Contact forces on a line: energy bounds for AAABC with masses 6 : 2 : 1

Particles on a continuous line, at zero total momentum, have H = Σpᵢ²/2mᵢ − Σgᵢⱼ δ(xᵢ − xⱼ), with ħ = 1, masses m_A = 6, m_B = 2 and m_C = 1, and couplings g_AA = 1, g_AB = 3, g_AC = 4 and g_BC = 1. Like particles are bosons. Bound the bottom E of the spectrum of AAABC, and test its stability.

Bounds given as decimals are rounded outwards (lower ones down, upper ones up), and decimal values of ε down. Percentages come from the printed numbers.

Pairs. If the kinetic energy is shared out as Σaᵢⱼpᵢⱼ², with pᵢⱼ conjugate to xᵢ − xⱼ, each attractive pair contributes at least −g²/4a. With μ the reduced mass, the naive a = 1/(8μ) drops the pairs' overall motion, and Hall and Post's a = (mᵢ + mⱼ)/(2μΣm) does not. Their optimized version also mixes spectators' momenta into each pᵢⱼ (particles are numbered alphabetically). Percentages are gaps to the best upper bound, relative to its size.
The attractive pairs AA, AB, AC and BC get a = (1/24, 1/12, 7/48, 3/16) and E ≥ 3 × (−6) + 3 × (−27) + 3 × (−192/7) − 4/3 = −3835/21 (110%), or a = (2/21, 8/63, 7/36, 3/28) and E ≥ 3 × (−21/8) + 3 × (−567/32) + 3 × (−144/7) − 7/3 ≥ −125.08 (44%). With p₁₂ = (p₁ − p₂)/2, p₁₄ = (p₁ − p₄)/2 + (7/66)(p₂ + p₃) + (2/11)p₅, p₁₅ = (p₁ − p₅)/2 + (19/90)(p₂ + p₃) + (4/15)p₄ and p₄₅ = (p₄ − p₅)/2 + (2/19)(p₁ + p₂ + p₃), the shares can be a = (0.049050, 0.16255, 0.25544, 0.072860), rounded down, and E ≥ −107.23 (23%).

Orderings. Cut space into the orderings of the particles, and split each contact's g into shares y and y′ for the two orderings that meet there. In one ordering, give the particles numbers u that step up by y from left to right. Completing the squares |∂ᵢΨ + 2mᵢuᵢΨ|², with Σmu shifted to 0, absorbs those shares and leaves the energy ε = −2[Σmu² − (Σmu)²/Σm], so E ≥ min ε. One choice is y = g/2. Another is Barta's, 2mᵢuᵢ = −∂ᵢ ln ψ for ψ = exp(−Σκᵢⱼ|xᵢ − xⱼ|) with κ = μg, and then ε is ψ's local energy. Mirror images are counted together.
Here κ = 3 (AA), 9/2 (AB), 24/7 (AC) and 2/3 (BC).
ordering | ε for y = g/2 | 2mu from ψ | its ε
AAABC | −640/21 | −195/14, −111/14, −27/14, 77/6, 230/21 | −122.87
AAACB | −1000/21 | −195/14, −111/14, −27/14, 202/21, 85/6 | −118.16
AABAC | −2512/21 | −195/14, −111/14, 23/6, 99/14, 230/21 | −89.23
AABCA | −3100/21 | −195/14, −111/14, 23/6, 86/21, 195/14 | −49.64
AACAB | −4492/21 | −195/14, −111/14, 58/21, 69/14, 85/6 | −77.42
AACBA | −460/3 | −195/14, −111/14, 58/21, 31/6, 195/14 | −48.07
ABAAC | −2302/21 | −195/14, −31/6, 15/14, 99/14, 230/21 | −87.09
ABACA | −6607/21 | −195/14, −31/6, 15/14, 86/21, 195/14 | −47.49
ACAAB | −3877/21 | −195/14, −86/21, −15/14, 69/14, 85/6 | −76.85
BAAAC | −240/7 | −85/6, −69/14, 15/14, 99/14, 230/21 | −116.44
Halving is limited by ABACA, where u = (0, 3/2, 3, 5, 7) and E ≥ −2[755/2 − 68²/21] = −6607/21 (262%). Barta's choice is limited by AAABC, and gives E ≥ −122.87 (41%).

Best shares. Maximizing min ε, with y + y′ ≥ g at each contact, is a convex problem, whose solution is rounded here. The last column compares its multipliers with the orderings' probabilities in the best one-term trial state, each rounded so that they add up to 1.
ordering | y | ε | probability
AAABC | 0.5, 0.5, 2.73, 1.97 | −88.87 | 0.131 / 0.106
AAACB | 0.5, 0.5, 4.13, −0.97 | −88.86 | 0.098 / 0.079
AABAC | 0.5, 1.53, 0.27, 3.82 | −88.55 | 0.119 / 0.117
AABCA | 0.5, 1.7, 0.99, 0.18 | −88.59 | 0.050 / 0.067
AACAB | 0.5, 1.94, −0.13, 2.38 | −88.59 | 0.081 / 0.083
AACBA | 0.5, 2.22, 0.01, 0.62 | −89.10 | 0.049 / 0.063
ABAAC | 0.37, 1.47, 0.5, 4 | −88.78 | 0.129 / 0.134
ABACA | 0.47, 1.3, 1.78, 0 | −88.66 | 0.057 / 0.076
ACAAB | −0.18, 2.06, 0.5, 2.53 | −88.88 | 0.092 / 0.100
BAAAC | 2.63, 0.5, 0.5, 4.18 | −88.76 | 0.194 / 0.175
So E ≥ −89.10, and with six decimals in y, E ≥ −88.76 (2.2%, 0.08 s).

Upper bounds. The state exp(−Σ c × gap between neighbours) is continuous if each rate c depends only on the two groups that the gap separates, and an ordering then has weight Π1/c, as does its mirror image.
Barta's ψ has c = 195/14 (A|AABC), 85/6 (B|AAAC), 230/21 (C|AAAB), 153/7 (AA|ABC), 401/21 (AB|AAC), 757/42 (AC|AAB) and 333/14 (BC|AAA), and the weighted mean of its unrounded ε gives E ≤ −83.65. Rates (17, 13, 9.7, 24, 21, 20, 22) give −86.33, and a sum of six such terms gives −86.89 (11 s).

Result. The same method bounds the fragments, whose energies are the break-up thresholds. For the whole cluster, −88.76 ≤ E ≤ −86.89. The thresholds obey E(AABC) ≥ −45.40, E(AAAC) ≥ −45.01, E(AAAB) ≥ −41.32 and E(AAC) + E(AB) ≥ −28.37, and the rest are no lower than the last, so AAABC is stable by at least 41.